Quantum Max Cut on a bipartite graph with 7 vertices and 10 edges

On 7 qubits, hᵢⱼ = (1 − SWAPᵢⱼ)/2 projects on a singlet. Bound the top eigenvalue λ of Σ hᵢⱼ over the 10 edges 1–2, 2–3, 2–5, 2–7, 3–4, 3–6, 4–5, 4–7, 5–6, 6–7.

Bounds are rounded outwards (lower ones down, upper ones up). Percentages come from the printed bounds, and the share of λ that the cut achieves is rounded down.

Any state's score bounds λ from below. A maximum cut, {1,3,5,7} | {2,4,6}, takes every edge, and scores 10/2 as a product state. Singlets on the matching 2–7, 3–6, 4–5 leave 1/4 on the other edges, and score 3 + 7/4 = 4.75.

From above, a star of d edges has Σh ≤ (d+1)/2, so the positive parts of 2⟨h⟩ − 1 form a fractional matching. Its dual, yᵢ + yⱼ ≥ 1 with y = 1 on {2,4,6} (0 elsewhere), gives λ ≤ (10 + 3)/2 = 6.5.

Squares of Hermitian operators are nonnegative, and expand by h² = h and {hᵢⱼ, hᵢₖ} = (hᵢⱼ + hᵢₖ − hⱼₖ)/2. Images are under the 12 symmetries generated by (5 7), (4 6) and (3 5).
  (5 − 2(h₁₂ + h₂₃ + h₂₅ + h₂₇))² = 25 − 10(h₁₂ + h₂₃ + h₂₅ + h₂₇) − 2(h₁₃ + h₁₅ + h₁₇ + h₃₅ + h₃₇ + h₅₇), weight 1
  (2 − (h₃₄ + h₄₅ + h₄₇))² = 4 − 2(h₃₄ + h₄₅ + h₄₇) − 0.5(h₃₅ + h₃₇ + h₅₇), weight 5, 2 images
The weighted sum is ≥ 0, with constant 25 + 2×5×4 = 65. Dropping non-edges, each coefficient of −h should reach 10:
  1–2: 10
  2–3, 2–5, 2–7: 10
  3–4, 3–6, 4–5, 4–7, 5–6, 6–7: 5×2 = 10
So λ ≤ 65/10 = 6.5.

Diagonalization certifies 6.42170 ≤ λ ≤ 6.42171. Measured from the lower end, the stars are 1.2% off and these squares 1.2%. At level k of a hierarchy, a semidefinite program finds the best sum of squares of degree-k polynomials in Paulis or swaps:
  Pauli level 1 (8 moments): λ ≤ 10.0001, 56% off
  swap level 1 (28 moments): λ ≤ 6.42197, 0.0042% off
  Pauli level 2 (28 moments): λ ≤ 6.42171, <0.001% off
  swap level 2 (44 moments, 0.2 s): λ ≤ 6.42171, <0.001% off

Total spin 7/2 scores 0. For each lower total spin S, the top eigenvalue, and its bound from swap level 1 with ⟨hS²⟩ = S(S+1)⟨h⟩ imposed:
  S = 5/2, irrep [6,1], dimension 7 − 1 = 6: x/2 ≈ 3.137, where x³ − 11x² + 33x − 21 = 0; bound 3.137
  S = 3/2, irrep [5,2], dimension 21 − 7 = 14: x/2 ≈ 5.265, where x⁴ − 28x³ + 280x² − 1172x + 1692 = 0; bound 5.273
  S = 1/2, irrep [4,3], dimension 35 − 21 = 14: x/2 ≈ 6.422, where x³ − 31x² + 313x − 1025 = 0; bound 6.422
Only S = 1/2 has a bound reaching λ.

By the printed squares alone, the cut achieves 5/6.5 ≥ 76.9% of λ.